Bounds on the lowest ²Σ⁺ and ⁴Σ⁺ levels of LiHeH₂⁴⁺ (line, R = 2.5 bohr)

Three electrons move in the continuum around fixed nuclei: He, H(1), Li and H(2) lie on a line in that order, with spacing R, where R = 2.5. In atomic units Ĥ = h₁ + h₂ + h₃ + 1/r₁₂ + 1/r₁₃ + 1/r₂₃, with h = −∇²/2 − 2/r_He − 1/r_H(1) − 3/r_Li − 1/r_H(2). Energies omit the nuclear repulsion, 2/2.5 + 2·3/2.5 + 1/5 + 6/5 + 2/7.5 ≈ 4.867. The point group is C∞v, of whose rotations about the z axis only multiples of 45° are used to sort the states. In each of the sectors ²Σ⁺ (totally symmetric) and ⁴Σ⁺, the levels are E₀ ≤ E₁ ≤ …, with each multiplet counted once. Enclose E₀.

Bounds are rounded outwards (lower ones and ρ down, upper ones up). Percentage gaps come from the printed numbers.

The simplest bound unites the centres. With the hydrogen-like g_A = −∇²/2 − 7/r_A, h = (2/7)g_He + (1/7)g_H(1) + (3/7)g_Li + (1/7)g_H(2), so dropping the repulsion and filling each g's shells gives at least −55.125 for doublets (1s² 2s) and −36.75 for quartets (1s 2s 2p). The states of h below −1.12 are counted by the eigenvalues above 1 of its Birman–Schwinger kernel. Expanding that in 2024 Sturmians, with a bound on the rest, shows that eigenvalue number 25 is at most 0.967, so there are only 24: 10×σ + 5×π + 2×δ. Gaussian orbitals |i⟩ approximate those, and 5×σ + π more allow for correlation. Bounds on their residuals prove h ≥ Σ eᵢ|i⟩⟨i| − 1.12(1 − P), where P projects on all 31. These are the main ones used below, with their radius about the centre of charge, their mean inverse distance from each kind of centre (which shows where they sit) and their e:

orbital | √⟨r²⟩ | ⟨1/r_He⟩ | ⟨1/r_H(1)⟩ | ⟨1/r_Li⟩ | ⟨1/r_H(2)⟩ | e
1σ | 1.54 | 0.20 | 0.40 | 3.00 | 0.40 | −5.702
2σ | 3.55 | 1.94 | 0.44 | 0.21 | 0.14 | −3.156
3σ | 1.61 | 0.38 | 1.01 | 0.57 | 0.25 | −2.684
4σ | 3.16 | 0.17 | 0.29 | 0.69 | 0.81 | −2.377
1π | 2.1 | 0.20 | 0.39 | 0.78 | 0.35 | −2.252
5σ | 2.1 | 0.41 | 0.72 | 0.65 | 0.25 | −2.047
1δ | 3.0 | 0.21 | 0.33 | 0.41 | 0.27 | −1.442

Without repulsion a configuration has its bare energy, the sum of its e. Bazley's projection restores part of the repulsion: by Cauchy–Schwarz, 1/r₁₂ is at least the operator that is (Q r₁₂ Q)⁻¹ on a set Q of orbital pairs and 0 elsewhere. One use of it is to split Ĥ into pairs, as half the sum of hᵢ + hⱼ + 2/rᵢⱼ. Each term is then above −8.449 (³Σ⁺) as a triplet and −8.451 (¹Σ⁺) as a singlet. That gives (3/4)(−8.449 − 8.451) ≥ −12.675 for doublets, which have on average 3/2 pairs of each kind, and (3/2)(−8.449) ≥ −12.674 for quartets, whose three pairs are all triplets. With the three projected repulsions kept together, a state with an electron outside P is only known to lie above the other two electrons' bound plus that electron's −1.12. That is a ceiling on the bounds, at −9.835 − 1.12 = −10.955 for doublets and −8.653 − 1.12 = −9.773 for quartets. With all pairs in Q, the sectors with the lowest bounds are:

sector | lowest configuration | bare | configurations | E₀ ≥
²Σ⁺ | (1σ)² 2σ | −5.702 − 5.702 − 3.156 = −14.560 | 1792 | −12.582
²Π | (1σ)² 1π | −5.702 − 5.702 − 2.252 = −13.656 | 1974 | −11.070
²Δ | (1σ)² 1δ | −5.702 − 5.702 − 1.442 = −12.846 | 1144 | ceiling
⁴Σ⁺ | 1σ 2σ 3σ | −5.702 − 3.156 − 2.684 = −11.542 | 725 | −10.525
⁴Π | 1σ 2σ 1π | −5.702 − 3.156 − 2.252 = −11.110 | 924 | −10.072
⁴Δ | 1σ 2σ 1δ | −5.702 − 3.156 − 1.442 = −10.300 | 509 | ceiling
⁴Σ⁻ | 1σ (1π)² | −5.702 − 2.252 − 2.252 = −10.206 | 390 | ceiling

The next bare energies in ²Σ⁺ are (1σ)² 3σ at −14.088, (1σ)² 4σ at −13.781 and (1σ)² 5σ at −13.451. The next bare energies in ⁴Σ⁺ are 1σ 2σ 4σ at −11.235, 1σ 2σ 5σ at −10.905 and 1σ 3σ 4σ at −10.763. With Q limited to pairs of the lowest orbitals (22 s in all), the ceiling and the first two levels' bounds are:

orbitals | ²Σ⁺ ceiling | E₀ ≥ | E₁ ≥ | ⁴Σ⁺ ceiling | E₀ ≥ | E₁ ≥
2 | −11.153 | −12.785 | −12.718 | −9.776 | −11.341 | −11.034
3 | −11.148 | −12.777 | −12.406 | −9.774 | −11.032 | −10.702
4 | −11.132 | −12.762 | −12.060 | −9.774 | −10.702 | −10.596
7 | −11.111 | −12.739 | −11.819 | −9.774 | −10.550 | −10.394
11 | −11.102 | −12.731 | −11.807 | −9.774 | −10.542 | −10.366
18 | −11.099 | −12.727 | −11.802 | −9.773 | −10.537 | −10.361
24 | −11.089 | −12.716 | −11.790 | −9.773 | −10.534 | −10.357
28 | −11.049 | −12.676 | −11.748 | −9.773 | −10.530 | −10.354
31 | −10.955 | −12.582 | −11.651 | −9.773 | −10.525 | −10.344

For a normalized ψ of K symmetrized correlated Gaussians, λ = ⟨Ĥ⟩ is an upper bound and r = (Ĥ − λ)ψ is the residual. If λ < ρ ≤ E₁, then (Ĥ − E₀)(Ĥ − ρ) ≥ 0, which gives Temple's E₀ ≥ λ − ‖r‖²/(ρ − λ). Even with half its kinetic energy, h is certified to stay above −12.9. So with T the electrons' kinetic energy and any s > 0, Ĥ + c ≥ (T + s)/2 for c = 38.7 + s/2. Dividing the product by Ĥ + c discounts the residual's short wavelengths, and gives the weighted bound E₀ ≥ λ − μ(ρ + c)/(ρ − λ) for a certified μ ≥ 2⟨r|(T + s)⁻¹|r⟩. Both norms are rounded up far enough to cover the rounding of λ.

²Σ⁺ has ρ = −11.651, s = 10 and c = 43.7:

K | λ | ‖r‖² | μ | Temple's bound | weighted bound | seconds
4 | −12.258 | 30.3 | 0.249 | −62.2 | −25.405 | 0.09
8 | −12.372 | 22.9 | 0.0941 | −44.2 | −16.555 | 0.2
16 | −12.410 | 12.6 | 0.0237 | −29.1 | −13.411 | 0.5
32 | −12.420 | 6.66 | 0.00576 | −21.09 | −12.661 | 1.4
64 | −12.4231 | 3.71 | 0.00134 | −17.23 | −12.4788 | 5.5
128 | −12.42369 | 1.56 | 0.000232 | −14.45 | −12.43332 | 20
256 | −12.42378 | 0.780 | 3.43×10⁻⁵ | −13.44 | −12.42521 | 89

In the last row ρ − λ = 0.77278, so the weighted bound subtracts 3.43×10⁻⁵·32.049/0.77278 ≤ 0.00143.

⁴Σ⁺ has ρ = −10.344, s = 10 and c = 43.7:

K | λ | ‖r‖² | μ | Temple's bound | weighted bound | seconds
4 | −10.316 | 21.7 | 0.205 | no bound | no bound | 0.09
8 | −10.434 | 15.1 | 0.0782 | −178.3 | −39.417 | 0.2
16 | −10.476 | 11.2 | 0.0350 | −95.4 | −19.321 | 0.6
32 | −10.495 | 6.82 | 0.0134 | −55.7 | −13.456 | 1.9
64 | −10.502 | 4.29 | 0.00490 | −37.7 | −11.537 | 6.4
128 | −10.505 | 2.31 | 0.00116 | −24.9 | −10.746 | 21
256 | −10.5056 | 1.18 | 0.000238 | −17.81 | −10.5548 | 86

In the last row ρ − λ = 0.1616, so the weighted bound subtracts 0.000238·33.356/0.1616 ≤ 0.0492.

Here are the lower bounds together. In brackets is each one's gap to the best upper bound, relative to the ionization energy (the ion's ground energy, from a separate trial function, less this level's upper bound: −9.682 + 12.423 = 2.741 for ²Σ⁺) and the mean electron repulsion (1.008 for ⁴Σ⁺).

method | ²Σ⁺ | ⁴Σ⁺
united centres | −55.125 (1558%) | −36.75 (2604%)
bare | −14.560 (78%) | −11.542 (103%)
pairs | −12.675 (9.2%) | −12.674 (215%)
Bazley, 31 orbitals | −12.582 (5.8%) | −10.525 (1.9%)
Temple | −13.44 (37%) | −17.81 (725%)
weighted | −12.42521 (0.052%) | −10.5548 (4.9%)
E₀ ∈ | [−12.42521, −12.42378] | [−10.525, −10.5056]

⁴Σ⁺ − ²Σ⁺ is in [1.89878, 1.91961], and the first row whose bound on ⁴Σ⁺ proves that order is "bare". Adding at least 4.866 for the centres puts ²Σ⁺ above −7.560, at least 1.662 above separated ground-state Li⁺ + He⁺ + H⁺ + H⁺ (at most −(3 − 5/16)² − 2 ≤ −9.222, by a screened 1s² trial function). Adding at least 4.866 for the centres puts ⁴Σ⁺ above −5.659, at least 1.341 above separated ground-state Li²⁺ + He⁺ + H + H⁺ (−9/2 − 2 − 1/2 = −7). The lowest doublet is ²Σ⁺, as the same methods give ²Π ≥ −11.070 and at least −10.955 in every other sector. The lowest quartet is ⁴Σ⁺, as the same methods give ⁴Π ≥ −10.072 and at least −9.773 in every other sector. The last trial functions have these means, which are not bounds (Σ runs over the electrons or their pairs, and equivalent centres are averaged):

state | kinetic energy | r₁₂ | Σ1/rᵢⱼ | Σ1/r_He | Σ1/r_H(1) | Σ1/r_Li | Σ1/r_H(2)
²Σ⁺ | 9.241 | 3.62 | 1.974 | 2.377 | 1.220 | 5.576 | 0.935
⁴Σ⁺ | 7.305 | 3.59 | 1.008 | 2.549 | 1.874 | 3.692 | 0.770